7 to 28 fermions held together by a power-law potential in one dimension

N identical fermions move in the one-dimensional continuum at zero total momentum, with H = Σpᵢ²/2m + Σv(rᵢⱼ) over all pairs and v(r) = √r. Units are ħ = m = 1. They have four spin states. Bound the bottom E of the spectrum when these hold 2 + 2 + 2 + 1, 4 + 4 + 4 + 3, 5 + 5 + 5 + 5 or 7 + 7 + 7 + 7 particles.

Bounds are rounded outwards (lower ones down, upper ones up), with each boson energy in the summary rounded up. Gaps come from the printed numbers.

Pairs. At zero total momentum H is the sum over pairs of ap² + v with a = 2/N (Hall–Post), so an even pair is above that operator's lowest even level, and an odd pair above its lowest odd one. Even pairs outnumber odd ones by at most Σ(column − row) over the Young diagram whose columns are the spin populations.
Stars. H is also half the sum, over each choice of a central particle, of the others moving independently around it in ap² + v with a = 1/(N − 1) (Lévy-Leblond). They must fill its levels by Pauli's rule. Let Fₙ be the sum of the lowest n, and F′ₙ the same for particles that must vanish at the centre, which see each odd level twice. A spin state with n particles then contributes [(N − n)Fₙ + nF′ₙ₋₁]/2.
Upper bounds come from determinants of oscillator orbitals, the lowest being exp(−r²/2s). With Q quanta, their internal kinetic energy is (Q + (1/2)(N − 1))/2s, and their potential energy is a sum of Talmi integrals Iₖ, the means of v in the densities r²ᵏ exp(−r²/2s). As v is concave in r², any tangent α + λr² lies above it, and that solvable problem bounds E from the same side (envelope theory).

N = 2 + 2 + 2 + 1. At a = 2/7 the even and odd levels are at least 0.824 and 1.427. The diagram gives 6, so on average at least 7.5 of the 21 pairs are odd, and E ≥ 13.5 × 0.824 + 7.5 × 1.427 ≥ 21.82. At a = 1/6 the lowest states are at or above 0.740, 1.281 and 1.544, so E ≥ 7.5 F₂ + 3 F′₁ + 3 F₁ = 7.5 × 2.021 + 3 × 1.281 + 3 × 0.740 ≥ 21.22. The determinant has Q = 3 and ⟨H⟩ = 3/s + (51/4)I₀ + 6I₁ + (9/4)I₂. At s = 0.636, I₀, I₁, … ≈ 0.7342, 1.101, 1.285, so ⟨H⟩ ≈ 4.72 + 18.86 and E ≤ 23.58. The tangent at r = 1.05 has α ≈ 0.7685 and λ ≈ 0.2324, so E ≤ 21α + 6√(14λ) ≤ 26.97.

N = 4 + 4 + 4 + 3. At a = 2/15 the even and odd levels are at least 0.708 and 1.225. The diagram gives 0, so on average at least 52.5 of the 105 pairs are odd, and E ≥ 52.5 × 0.708 + 52.5 × 1.225 ≥ 101.4. At a = 1/14 the lowest states are at or above 0.625, 1.081, 1.303, 1.504 and 1.654, so E ≥ 16.5 F₄ + 6 F′₃ + 6 F₃ + 1.5 F′₂ = 16.5 × 4.513 + 6 × 3.666 + 6 × 3.009 + 1.5 × 2.162 ≥ 117.7. The determinant has Q = 21 and ⟨H⟩ ≈ 14/s + 125.99 s^(1/4). At s = 0.523, ⟨H⟩ ≈ 26.77 + 107.14 and E ≤ 134.0. The tangent at r = 1.35 has α ≈ 0.8714 and λ ≈ 0.1594, so E ≤ 105α + 28√(30λ) ≤ 152.8.

N = 5 + 5 + 5 + 5. At a = 1/10 the even and odd levels are at least 0.668 and 1.156. The diagram gives −10, so at least 100 of the 190 pairs are odd, and E ≥ 90 × 0.668 + 100 × 1.156 ≥ 175.7. At a = 1/19 the lowest states are at or above 0.588, 1.017, 1.226, 1.415, 1.556 and 1.693, so E ≥ 30 F₅ + 10 F′₄ = 30 × 5.802 + 10 × 4.864 ≥ 222.7. The determinant has Q = 40 and ⟨H⟩ ≈ 24.75/s + 243.23 s^(1/4). At s = 0.487, ⟨H⟩ ≈ 50.82 + 203.19 and E ≤ 254.1. The tangent at r = 1.49 has α ≈ 0.9155 and λ ≈ 0.1375, so E ≤ 190α + 49.5√(40λ) ≤ 290.1.

N = 7 + 7 + 7 + 7. At a = 1/14 the even and odd levels are at least 0.625 and 1.081. The diagram gives −42, so at least 210 of the 378 pairs are odd, and E ≥ 168 × 0.625 + 210 × 1.081 ≥ 332.0. At a = 1/27 the lowest states are at or above 0.548, 0.948, 1.143, 1.319, 1.451, 1.578, 1.682 and 1.785, so E ≥ 42 F₇ + 14 F′₆ = 42 × 8.669 + 14 × 7.690 ≥ 471.7. The determinant has Q = 84 and ⟨H⟩ ≈ 48.75/s + 523.93 s^(1/4). At s = 0.454, ⟨H⟩ ≈ 107.4 + 430.1 and E ≤ 537.5. The tangent at r = 1.69 has α ≈ 0.9750 and λ ≈ 0.1138, so E ≤ 378α + 97.5√(56λ) ≤ 614.7.

Summary. The first bound puts every pair in the even level. The gap is between the best lower bound and the upper one, relative to the trial state's kinetic energy.
N | no Pauli rule | parity | stars | upper bound | gap
2 + 2 + 2 + 1 | 17.30 | 21.82 | 21.22 | 23.58 | 37% (parity)
4 + 4 + 4 + 3 | 74.3 | 101.4 | 117.7 | 134.0 | 61% (stars)
5 + 5 + 5 + 5 | 126.9 | 175.7 | 222.7 | 254.1 | 62% (stars)
7 + 7 + 7 + 7 | 236.2 | 332.0 | 471.7 | 537.5 | 61% (stars)
Subtracting the energy of a Gaussian state of as many bosons proves that antisymmetry costs at least 21.82 − 17.47 = 4.35 for N = 7, 117.7 − 75.0 = 42.7 for N = 15, 222.7 − 128.2 = 94.5 for N = 20 and 471.7 − 238.4 = 233.3 for N = 28.